Does a stack of two dielectric layers reflect at every angle up to 90°?

An infinite stack of period 1 has thicknesses d = 0.7 and 0.3 and permittivities ε = 20 and 16. Let ν be the period over the vacuum wavelength, and λ = (2πν)². Light that has angle θ in vacuum obeys −(p u′)′ = λ w u, with p = 1 and w = ε − sin²θ for TE waves, or p = 1/ε and w = 1 − sin²θ/ε for TM waves. The first gap runs from ν₁ to ν₂. Is any frequency in it for both polarizations and all θ ≤ 90°?

Bounds are rounded outwards (lower ones down, upper ones up). Percentages come from the printed numbers.

As θ grows w falls, so by min–max every edge rises, and only ν₂ at 0° and ν₁ at 90° matter. At 0° the two polarizations have the same bands, so start there with TE. The edges are the two lowest antiperiodic eigenvalues λⱼ = 1/xⱼ, and by Hadamard's theorem the period's transfer matrix has (2 + tr T)/4 = Π(1 − λxⱼ). A layer with r = d/p, m = wd and φ² = λrm multiplies (u, pu′) by [[cos φ, r sin φ/φ], [−λm sin φ/φ, cos φ]]. The running product T is a power series with exact rational coefficients, shown here cut short and rounded:

through layer | r | m | T₁₁ | T₁₂ | T₂₁ | T₂₂
1 | 0.7 | 14 | 1 − 4.9λ + 4.0017λ² | 0.7 − 1.1433λ | −14λ + 22.867λ² | 1 − 4.9λ + 4.0017λ²
2 | 0.3 | 4.8 | 1 − 9.82λ + 15.484λ² | 1 − 3.1893λ | −18.8λ + 57.619λ² | 1 − 8.98λ + 13.910λ²

The full, unrounded product has
(2 + tr T)/4 ≈ 1 − 4.7 λ + 7.348633 λ² − 4.594128 λ³ + 1.538504 λ⁴ − 0.3205775 λ⁵ + …

The xⱼ are the Green's operator's eigenvalues, all positive, and Newton's identities give its traces sₙ = Σ xⱼⁿ:
s₁ = Σr Σm/4 = 1×18.8/4 = 4.7
s₂ ≈ 4.7 s₁ − 7.348633 × 2 ≈ 7.392734
s₃ ≈ 4.7 s₂ − 7.348633 s₁ + 4.594128 × 3 ≈ 13.98966
s₄ ≈ 4.7 s₃ − 7.348633 s₂ + 4.594128 s₁ − 1.538504 × 4 ≈ 26.86330
s₅ ≈ 4.7 s₄ − 7.348633 s₃ + 4.594128 s₂ − 1.538504 s₁ + 0.3205775 × 5 ≈ 51.78772

Since x₁ ≤ s₁, ν₁ ≥ 0.0734 (Lyapunov, Krein). The ratio sₙ/sₙ₋₁ bounds x₁ from below, being a weighted mean of the xⱼ. Likewise the roots of (s₃ − xs₂)(s₅ − xs₄) = (s₄ − xs₃)² are Ritz values, and bound x₁ and x₂ from below. From these s₂ to s₅, x² − 2.44373x + 0.990656 ≈ 0, so x₁ ≥ 1.9305 and x₂ ≥ 0.513. Each leaves less of s₅ for the other: x₁⁵ + x₂⁵ ≤ s₅, with x₂ ≤ x₁, gives x₁ ≤ 2.2019 and x₂ ≤ 1.91. The exact traces confirm all four. Without rounding, in terms of ν = 1/(2π√x), and ending at other traces, against a true gap of about 0.006267 (uncertified, from the roots of 2 + tr T):

last trace | ν₁ | ν₂ | share of the gap proved
1 | ≥ 0.0734 | ≥ 0.103 | none
2 | [0.0965, 0.1270] | ≥ 0.114 | none
3 | [0.102, 0.116] | ≥ 0.115 | none
4 | [0.1054, 0.1148] | [0.115, 0.433] | 3.19%
5 | [0.1072, 0.1146] | [0.115, 0.223] | 6.38%
6 | [0.1090, 0.1141] | [0.115, 0.136] | 14.4%
7 | [0.1116, 0.1129] | [0.1173, 0.1202] | 70.2%
8 | [0.11220, 0.11236] | [0.11835, 0.11873] | 95.6%
9 | [0.112269, 0.112285] | [0.118521, 0.118565] | 99.5%

For TM at 90°:

through layer | r | m | T₁₁ | T₁₂ | T₂₁ | T₂₂
1 | 14 | 0.665 | 1 − 4.655λ + 3.6115λ² | 14 − 21.723λ | −0.665λ + 1.0319λ² | 1 − 4.655λ + 3.6115λ²
2 | 4.8 | 0.28125 | 1 − 8.522λ + 12.501λ² | 18.8 − 54.597λ | −0.94625λ + 2.8532λ² | 1 − 9.2675λ + 13.825λ²

The full, unrounded product has
(2 + tr T)/4 ≈ 1 − 4.447375 λ + 6.581470 λ² − 3.894473 λ³ + 1.234460 λ⁴ − 0.2434695 λ⁵ + …

s₁ = Σr Σm/4 = 18.8×0.94625/4 = 4.447375
s₂ ≈ 4.447375 s₁ − 6.581470 × 2 ≈ 6.616204
s₃ ≈ 4.447375 s₂ − 6.581470 s₁ + 3.894473 × 3 ≈ 11.83789
s₄ ≈ 4.447375 s₃ − 6.581470 s₂ + 3.894473 s₁ − 1.234460 × 4 ≈ 21.48553
s₅ ≈ 4.447375 s₄ − 6.581470 s₃ + 3.894473 s₂ − 1.234460 s₁ + 0.2434695 × 5 ≈ 39.13736

From these s₂ to s₅, x² − 2.27932x + 0.830816 ≈ 0, so x₁ ≥ 1.8237 and x₂ ≥ 0.455. Then x₁ ≤ 2.0820 and x₂ ≤ 1.81. The exact traces confirm all four. Without rounding, in terms of ν = 1/(2π√x), and ending at other traces, against a true gap of about 0.006038:

last trace | ν₁ | ν₂ | share of the gap proved
1 | ≥ 0.0754 | ≥ 0.106 | none
2 | [0.0992, 0.1305] | ≥ 0.118 | none
3 | [0.105, 0.119] | ≥ 0.118 | none
4 | [0.1084, 0.1181] | [0.118, 0.450] | none
5 | [0.1103, 0.1179] | [0.118, 0.236] | 1.66%
6 | [0.1120, 0.1175] | [0.118, 0.142] | 8.28%
7 | [0.1148, 0.1163] | [0.1203, 0.1236] | 66.2%
8 | [0.11552, 0.11571] | [0.12144, 0.12186] | 94.9%
9 | [0.115602, 0.115622] | [0.121624, 0.121674] | 99.4%

So ν₁ at 90° lies in [0.115602, 0.115622] for TM, and nine traces likewise put it in [0.115212, 0.115226] for TE, against [0.118521, 0.118565] for ν₂ at 0°. Hence 0.115622 < ν < 0.118521 is in the gap throughout, which is 46% of the gap proved at 0°.